Stability against breakup of a biexciton with hole masses 2 and 1 and electron mass 3 in a plane

Four point charges move in a continuous plane, with H = Σ pᵢ²/2mᵢ + Σᵢ<ⱼ qᵢqⱼ/rᵢⱼ and ħ = 1. Particles 1 to 4 have charges −1, −1, +1, +1 and masses 3, 3, 2, 1. E is the bottom of the spectrum, at zero total momentum, with identical particles symmetric in space. Labels such as 13 name groups of particles. Is there a bound state, and by how much?

All bounds are rounded outwards (lower ones down, upper ones up), with T and the required −V rounded up. Percentages come from the printed numbers and, except the first trial function's, are rounded down.

By the HVZ theorem the continuum starts at the lowest breakup into two fragments. A trial energy proves binding only against lower bounds on those. A fragment with no attraction counts as 0, and a pair with attraction −g/r and ν = 1/mᵢ + 1/mⱼ has −2g²/ν. Triples are bounded below by a verified local energy (Barta) or by their pairs. Upper bounds come from Gaussians or from their own breakups. Rounded outwards:
13, 23: g = 1, ν = 5/6, energy −2.4
14, 24: g = 1, ν = 4/3, energy −1.5
123: [−2.7327, −2.7124], at least 13% below its pair 13
124: [−1.7412, −1.7306], at least 15% below its pair 14
134, 234: [−2.4188, −2.4090], at least 0.37% below its pair 13

The breakups, up to symmetry, are:
fragments | their charges | energy
13 + 24 | 0, 0 | −3.9
123 + 4 | −1, +1 | [−2.7327, −2.7124]
134 + 2 | +1, −1 | [−2.4188, −2.4090]
124 + 3 | −1, +1 | [−1.7412, −1.7306]
12 + 34 | −2, +2 | 0
The lowest is 13 + 24.

A first trial function is exp(−Σ aᵢⱼrᵢⱼ²), with a₁₃ = a₂₃ = 1.0, a₁₄ = a₂₄ = 0.36 and the rest zero. Its kinetic energy is Σaν ≈ (2 × 1.0 × 5/6 + 2 × 0.36 × 4/3) ≈ 2.63. Each ⟨1/r⟩ is √(2π/Ω), where Ω is the pair's resistance in a network of conductances aᵢⱼ: Ω₁₂ = 1.471, Ω₁₃ = Ω₂₃ = 0.8676, Ω₁₄ = Ω₂₄ = 1.757, Ω₃₄ = 1.889. The potential energy is 2.067 − 2 × 2.691 − 2 × 1.891 + 1.824 ≈ −5.27. The total, about −2.64, is 32% short of −3.9000.

Sums of such Gaussians, symmetrized and with every aᵢⱼ locally optimized as a random search adds terms, under a growing cap on their widths, give in ball arithmetic the upper bounds U. Margins are relative, and rounded down.
Gaussians | U | margin below −3.9000 | seconds
1 | −3.18 | −18.5% | 0.03
3 | −3.88 | −0.513% | 0.1
8 | −4.19 | 7.43% | 0.4
20 | −4.2847 | 9.86% | 1.3
60 | −4.3042 | 10.3% | 3.7
200 | −4.3058 | 10.4% | 16

U first passes −3.9000 with eight Gaussians. The system is bound, by at least 0.405. A separate splitting of H into triples gives E ≥ −5.035, so the binding energy is at most 1.14.

In the last trial state (⟨1/r⟩ is rounded so as to raise the energy, and ⟨r⟩ is uncertified):
pairs | qᵢqⱼ | ⟨1/r⟩ | ⟨r⟩ | ⟨r⟩ of the pair alone
12 | +1 | 1.7528 | 0.853 | –
13, 23 | −1 | 3.5558 | 0.616 | 0.417
14, 24 | −1 | 2.4423 | 0.809 | 0.667
34 | +1 | 1.6321 | 0.970 | –
Its potential energy is thus V ≤ −8.6113, and its kinetic energy is found to be T ≤ 2.3282/m₁ + 2.3282/m₂ + 3.0865/m₃ + 1.2106/m₄. For other masses the same state, best dilated, gives E ≤ −V²/(4T). That proves binding if it's below each breakup whose fragments don't have opposite charges, since a 1/r tail binds any that do. For example:
change | T | E ≤ | those breakups ≥ | verdict
m₁ × 0.8 | 4.5000 | −4.119 | −3.812 (14 + 23) | bound
m₁ × 1.25 | 4.1508 | −4.466 | −4.109 (13 + 24) | bound
m₃ × 0.8 | 4.6918 | −3.951 | −3.587 (13 + 24) | bound
m₃ × 1.25 | 3.9974 | −4.637 | −4.228 (13 + 24) | bound
m₄ × 0.8 | 4.6087 | −4.022 | −3.664 (13 + 24) | bound
m₄ × 1.25 | 4.0639 | −4.561 | −4.165 (13 + 24) | bound
m₁ and m₂ × 0.8 | 4.6941 | −3.949 | −3.594 (13 + 24) | bound
m₁ and m₂ × 1.25 | 3.9956 | −4.639 | −4.188 (13 + 24) | bound
At the original masses it's enough that −V ≥ 8.1960 > √(4 × 4.3060 × 3.9000). The repulsions add up to at most 3.385 and can only raise thresholds, so they could all be 12% stronger.